Consistent marginals for the O'Brien–Fendley chain

Each site n ∈ ℤ has a spin ½, with Pauli matrices Xₙ, Yₙ, Zₙ, and

H = Σₙ [−XₙXₙ₊₁ − Zₙ − ZₙXₙ₊₁Xₙ₊₂ − XₙXₙ₊₁Zₙ₊₂].

Bound the ground-state energy per site, e, by requiring a cluster's density matrix to look translation invariant.

Gaps and percentages come from the printed, rounded numbers, unless stated otherwise.

On sites 1…5, sharing each term equally among its copies gives

K = −(1/4) (X₁X₂ + X₂X₃ + X₃X₄ + X₄X₅) − (1/5) (Z₁ + Z₂ + Z₃ + Z₄ + Z₅) − (1/3) (Z₁X₂X₃ + Z₂X₃X₄ + Z₃X₄X₅ + X₁X₂Z₃ + X₂X₃Z₄ + X₃X₄Z₅),

whose translates add up to H. The sectors of K begin at −2.244 for even parity of the number of steps down from all spins up and −2.184 for odd. So e ≥ −2.244 (bounds are verified and rounded outwards). Averaged over translations, the true state has the same reduced density matrix (marginal) on sites 1…4 and on 2…5, and minimizing ⟨K⟩ under that condition raises the bound to −2.102. To see what matters, each row below requires one more operator to have the same mean on all its copies in the cluster. Each was picked for its gain and simplicity, from up to 13 tried at that step.

operator | copies' means in the previous optimal density matrix | e ≥ | part of the full gain so far | lost if only this row is dropped (from unrounded values)
Zₙ | 0.83, 0.56, 0.49, 0.56, 0.83 | −2.138 | 75% | 31%
XₙXₙ₊₁ | 0.638, 0.576, 0.576, 0.638 | −2.129 | 81% | 18%
ZₙZₙ₊₁ | 0.445, 0.513, 0.513, 0.445 | −2.118 | 89% | 5%
XₙXₙ₊₂ | 0.472, 0.543, 0.472 | −2.111 | 94% | 3%
ZₙYₙ₊₁Yₙ₊₂ | −0.269, −0.306, −0.286 | −2.110 | 94% | 0.5%

The multipliers of these conditions add terms that cancel between translates. Rounded, they give the certificate

K′ = 0.18 X₁X₂ − 0.7 X₂X₃ − 0.68 X₃X₄ + 0.2 X₄X₅ + 0.26 Z₁ − 0.28 Z₂ − 1.02 Z₃ − 0.22 Z₄ + 0.26 Z₅ − 0.34 Z₁X₂X₃ − 0.32 Z₂X₃X₄ − 0.34 Z₃X₄X₅ − 0.34 X₁X₂Z₃ − 0.32 X₂X₃Z₄ − 0.34 X₃X₄Z₅ − 0.12 Z₁Z₂ + 0.16 Z₂Z₃ + 0.1 Z₃Z₄ − 0.14 Z₄Z₅ − 0.06 X₁X₃ + 0.16 X₂X₄ − 0.1 X₃X₅ + 0.04 Z₁Y₂Y₃ − 0.04 Z₂Y₃Y₄.

The sectors of K′ begin at −2.114 for even parity and −2.108 for odd. So e ≥ −2.114. The last row's −2.110 uses the multipliers before rounding, and the full −2.102 uses all the conditions, in separate certificates.

Matrix-product states of bond dimension χ give e ≤ −2.048 (χ = 2), −2.0893 (χ = 4), −2.0899 (χ = 8) and −2.0900 (χ = 16 to 32). The best product state found has −2.0152, so the correlation energy is about 0.0748. The table's three lower bounds impose no condition, equal means for the terms of H, and equal marginals. The gap from the third to −2.0900 is given relative to the correlation energy.

cluster | states | no condition | terms of H | marginals | gap | time
1, 2, 3 | 8 | −2.618 | −2.450 | −2.450 | 481% | 0.2 s
1…4 | 16 | −2.353 | −2.193 | −2.193 | 138% | 0.02 s
1…5 | 32 | −2.244 | −2.128 | −2.102 | 16% | 0.03 s
1…6 | 64 | −2.209 | −2.115 | −2.102 | 16% | 0.04 s
1…7 | 128 | −2.189 | −2.108 | −2.0993 | 12% | 0.3 s

Hence −2.0993 ≤ e ≤ −2.0900. The lower bound comes from the marginals on sites 1…7, by a separate certificate that is not printed. On sites 1…7, operators outside H close 48% of the gap left at −2.108.

uncertified mean | optimum on 5 spins | on 7 | trial state
XₙXₙ₊₁ | 0.612 | 0.611 | 0.607
Zₙ | 0.610 | 0.611 | 0.606
ZₙXₙ₊₁Xₙ₊₂ | 0.440 | 0.439 | 0.438
XₙXₙ₊₁Zₙ₊₂ | 0.440 | 0.439 | 0.438
ZₙZₙ₊₁ | 0.512 | 0.508 | 0.488
XₙXₙ₊₂ | 0.517 | 0.508 | 0.490
ZₙYₙ₊₁Yₙ₊₂ | −0.311 | −0.298 | −0.263

The optimum has entropy 0.80 bits on sites 1…5 but 1.00 on 1…4, a drop that no translation-invariant state can have. On 1…7 the drop is 0.71 bits.

With coefficient g on O = XₙXₙ₊₁Zₙ₊₂, equal marginals within sites 1…6 and freshly optimized trial states with χ ≤ 16 give:

g | e ≥ | e ≤ | product state | gap | ⟨O⟩ at the optimum | in the trial state
−0.25 | −1.780 | −1.767 | −1.727 | 33% | 0.418 | 0.421
−0.5 | −1.885 | −1.873 | −1.823 | 24% | 0.426 | 0.427
−1 | −2.102 | −2.0900 | −2.0152 | 16% | 0.439 | 0.438
−1.5 | −2.324 | −2.311 | −2.207 | 13% | 0.451 | 0.447
−2 | −2.552 | −2.536 | −2.400 | 12% | 0.462 | 0.453